Handy–Bessis bounds for the well exp(2x) + 0.5 exp(x) + 6 exp(−x) + exp(−2x)

A particle on the whole line has H = p² + V, with V = exp(2x) + 0.5 exp(x) + 6 exp(−x) + exp(−2x) and ħ = 2m = 1. Bound the lowest level, E₀.

Bounds, including derived ones, are rounded outwards (lower ones down, upper ones up). Widths and widening factors come from the printed numbers.

In z = eˣ the potential is z² + 0.5z + 6z⁻¹ + z⁻², and a prime is d/dx = z d/dz. The lowest state has no node, so μₜ = ∫zᵗψ dx are the moments of a positive measure. For a test function h, (H − E)h = R with
  R = −h″ + (z² + 0.5z + 6z⁻¹ + z⁻² − E)h.
At E = E₀, ∫Rψ dx = 0. Taking h = zᵗ for any integer t gives
  μₜ₊₂ + 0.5μₜ₊₁ − [t² + E]μₜ + 6μₜ₋₁ + μₜ₋₂ = 0
With μ₀ = 1, in terms of E, μ₁, μ₋₁ and μ₂,
  μ₋₂ = E − 0.5μ₁ − 6μ₋₁ − μ₂
  μ₋₃ = −0.5 − 6E + 2μ₁ + 37μ₋₁ + Eμ₋₁ + 6μ₂
  μ₃ = −6 + μ₁ + Eμ₁ − μ₋₁ − 0.5μ₂
  μ₋₄ = 2 + 40E + E² − 14μ₁ − 0.5Eμ₁ − 246.5μ₋₁ − 12Eμ₋₁ − 40μ₂ − Eμ₂

Their Hankel matrix must be positive, also when weighted by z. Where that fails, some h has R > 0, which the integral above forbids at E₀. At E = 8.5,
  h = z² − 15z + 68 − 45z⁻¹ + 10z⁻²
  h″ = 4z² − 15z − 45z⁻¹ + 40z⁻²
  R = z⁴ − 14.5z³ + 48z² + 137.5z − 679.5 + 825.5z⁻¹ − 327z⁻² + 15z⁻³ + 10z⁻⁴
R is positive for z > 0, with minimum 1.9 at z ≈ 1.43. As h > 0 too, the local energy E + R/h exceeds E, and E₀ > 8.5 (Barta).
At E = 13,
  h = z³ − 20z² + 140z − 374 + 298z⁻¹ − 90z⁻² + 10z⁻³
  h″ = 9z³ − 80z² + 140z + 298z⁻¹ − 360z⁻² + 90z⁻³
  R = z⁵ − 19.5z⁴ + 108z³ + 42z² − 1968z + 5741 − 6311z⁻¹ + 2949z⁻² − 462z⁻³ − 30z⁻⁴ + 10z⁻⁵
R is positive for z > 0, with minimum 1.1 at z ≈ 3.00. Here h changes sign at z ≈ 0.564 and 4.08. Kept only where h < 0, so that hR < 0, the test function is a trial state of energy below E, so E₀ < 13.
The table has the best bounds found as more moments are used, each with an exactly checked h. Diagonalization guides the search for E. The interval's width is relative to the first excitation energy, E₁ − E₀ ≈ 6.09.

moments | matrix size | E₀ | width | seconds
z⁻² to z² | 3 | ≥ 7.4 | — | 0.02
z⁻³ to z³ | 4 | ≥ 7.4 | — | 0.02
z⁻⁴ to z⁴ | 5 | ≥ 9.0 | — | 0.02
z⁻⁵ to z⁵ | 6 | [9.0, 12.3] | 0.54 | 0.03
z⁻⁶ to z⁶ | 7 | [9.89, 12.3] | 0.40 | 0.05
z⁻⁷ to z⁷ | 8 | [9.89, 10.74] | 0.14 | 0.06
z⁻⁸ to z⁸ | 9 | [10.19, 10.73] | 0.089 | 0.07
z⁻¹⁰ to z¹⁰ | 11 | [10.29, 10.46] | 0.028 | 0.1
z⁻¹² to z¹² | 13 | [10.336, 10.385] | 0.0080 | 0.2
z⁻¹⁴ to z¹⁴ | 15 | [10.350, 10.365] | 0.0025 | 0.2
z⁻¹⁶ to z¹⁶ | 17 | [10.3548, 10.3594] | 7.6×10⁻⁴ | 0.3

With moments from z⁻⁸ to z⁸: leaving out the matrix weighted by z widens the interval to [6.9, 21.9], by a factor of 28.

E₀ is concave in the coefficient of z² in V, with slope ⟨z²⟩. The same method gives E₀ ≥ 10.0785 at 0.9 and E₀ ≥ 10.6149 at 1.1. The chords to E₀ ≤ 10.3594 at 1 put ⟨z²⟩ in [2.55, 2.81], and diagonalization gives 2.68.

Let E* be the lowest level for V = exp(2x) + 0.5 exp(x) + 3 exp(−x) + exp(−2x). With test functions h,
  R = −h″ + (z² + 0.5z + 3z⁻¹ + z⁻² − E)h
  μₜ₊₂ + 0.5μₜ₊₁ − [t² + E]μₜ + 3μₜ₋₁ + μₜ₋₂ = 0
  μ₋₂ = E − 0.5μ₁ − 3μ₋₁ − μ₂
  μ₋₃ = −0.5 − 3E + 0.5μ₁ + 10μ₋₁ + Eμ₋₁ + 3μ₂
  μ₃ = −3 + μ₁ + Eμ₁ − μ₋₁ − 0.5μ₂
At E = 6.6,
  h = z² − 8z + 21.2 − 11z⁻¹ + 2z⁻²
  h″ = 4z² − 8z − 11z⁻¹ + 8z⁻²
  R = z⁴ − 7.5z³ + 6.6z² + 63.4z − 166.42 + 140.2z⁻¹ − 33z⁻² − 5z⁻³ + 2z⁻⁴
R is positive for z > 0, with minimum 0.23 at z ≈ 1.25. Also h > 0, so E* > 6.6.
At E = 10,
  h = z³ − 17z² + 102z − 230 + 153z⁻¹ − 40z⁻² + 4z⁻³
  h″ = 9z³ − 68z² + 102z + 153z⁻¹ − 160z⁻² + 36z⁻³
  R = z⁵ − 16.5z⁴ + 74.5z³ + 62z² − 1134z + 2625.5 − 2287z⁻¹ + 791z⁻² − 43z⁻³ − 28z⁻⁴ + 4z⁻⁵
R is positive for z > 0, with minimum 2.7 at z ≈ 0.573. Here h changes sign at z ≈ 0.437 and 3.28, so E* < 10.
Moments from z⁻¹⁶ to z¹⁶ put E* in [7.8330, 7.8357], and E* − E₀ in [−2.5264, −2.5191].